The lowest band of a two-dimensional electron in a reversing magnetic field

H = −∂²/∂x² + (−i∂/∂y − A(x))² acts in the continuum plane. The field B = A′ is −1 for x < 0, 0 for 0 < x < 1 and 1 for x > 1, and A(0) = 0. Enclose E, the bottom of the spectrum.

Bounds are rounded outwards (lower ones down, upper ones up), and the least values of G and the parabolas' minima are rounded down. Gaps come from the printed numbers.

Here A = −x, 0 and x − 1 in turn. For ψ = e^(iky)f(x), the potential for f is (A − k)², with lowest level E(k). The commutator of the two velocities gives H ≥ B ≥ −1. Dropping the field altogether gives 0.

From above, take f = 35 + 4x − 4x² on −2.5 < x < 3.5, and 0 elsewhere.
x | ∫f² | ∫f′² | ∫Af² | ∫A²f²
−2.5 to 0 | 2875/2 | 1720/3 | 25625/24 | 199375/168
0 to 1 | 6361/5 | 16/3 | 0 | 0
1 to 3.5 | 2875/2 | 1720/3 | 25625/24 | 199375/168
The best k is ⟨A⟩ ≈ 0.5149, with energy 0.2778 + 0.5723 − 0.2651, so E ≤ 0.585.

At k = 0.4, for any continuous F, expanding ∫(f′ + Ff)² ≥ 0 bounds E(k) by the least of G = F′ − F² + (A − 0.4)².
x | F | G | least
below −1 | −0.04 + 0.8x | 0.9584 + 0.864x + 0.36x² | 0.440
−1 to −0.75 | −0.04 + 0.8x | 0.9584 + 0.864x + 0.36x² | 0.454
−0.75 to −0.5 | −0.1 + 0.72x | 0.87 + 0.944x + 0.4816x² | 0.432
−0.5 to −0.25 | −0.14 + 0.64x | 0.7804 + 0.9792x + 0.5904x² | 0.438
−0.25 to 0 | −0.17 + 0.52x | 0.6511 + 0.9768x + 0.7296x² | 0.452
0 to 0.25 | −0.17 + 0.32x | 0.4511 + 0.1088x − 0.1024x² | 0.451
0.25 to 0.5 | −0.16 + 0.28x | 0.4144 + 0.0896x − 0.0784x² | 0.431
0.5 to 0.75 | −0.16 + 0.28x | 0.4144 + 0.0896x − 0.0784x² | 0.437
0.75 to 1 | −0.19 + 0.32x | 0.4439 + 0.1216x − 0.1024x² | 0.463
1 to 1.25 | −0.35 + 0.48x | 2.3175 − 2.464x + 0.7696x² | 0.440
1.25 to 1.5 | −0.5 + 0.6x | 2.31 − 2.2x + 0.64x² | 0.450
1.5 to 1.75 | −0.56 + 0.64x | 2.2864 − 2.0832x + 0.5904x² | 0.448
1.75 to 2 | −0.56 + 0.64x | 2.2864 − 2.0832x + 0.5904x² | 0.448
above 2 | −1.08 + 0.9x | 1.6936 − 0.856x + 0.19x² | 0.729
So E(0.4) ≥ 0.431, against an uncertified estimate of 0.498.

Outside −2.5 ≤ k ≤ 2.5, |A − k| ≥ 2.5 for 0 ≤ x ≤ 1. Any zero of A − k then has 2.5 magnetic lengths of uniform field on each side. Cut out with Neumann ends, that oscillator starts above 0.98|B|, and the potential is higher everywhere else, so E(k) ≥ 0.98. In between, E(k) − k² is a minimum of functions linear in k, so it's concave and lies above its chords. Fine step potentials bound E(k) at each node:
k | E(k) ≥ | parabola below E back to the last node (rounded) | its minimum
−2.5 | 7.673 | – | –
0.2 | 0.517 | k² − 0.3504k + 0.5471 | 0.516 at 0.18
0.37 | 0.497 | k² − 0.6876k + 0.6145 | 0.496 at 0.34
0.5 | 0.508 | k² − 0.7854k + 0.6507 | 0.496 at 0.39
1 | 0.701 | k² − 1.1140k + 0.8150 | 0.504 at 0.56
1.7 | 0.961 | k² − 2.3286k + 2.0296 | 0.674 at 1.16
2.5 | 0.999 | k² − 4.1525k + 5.1303 | 0.819 at 2.08
The weakest stretch, 0.2 to 0.37, gives E ≥ 0.496.

Finite elements at k = 0.371 give E ≤ 0.497415. Adding nodes where the bound is weakest, with each E(k) bounded to five places:
nodes | weakest k | lower | gap/max abs(B) | seconds
2 | 0.67 | −2.4 | 2.9 | 0.8
4 | 1.65 | 0.27 | 0.23 | 1
7 | 0.35 | 0.49676 | 6.6e-4 | 2
9 | 0.38 | 0.497349 | 6.6e-5 | 3
With 9 nodes, the parabolas stay above the unrounded upper bound outside [0.34, 0.4], so any minimizing k lies there.

At k = 0.371, ⟨x⟩ ≈ 0.50, ⟨(A − k)²⟩ ≈ 0.214 and E″ ≈ 1.3, and the regions hold 0.3112, 0.3775 and 0.3113 of the state (uncertified). The band dips at least 0.502 below the bulk Landau level 1.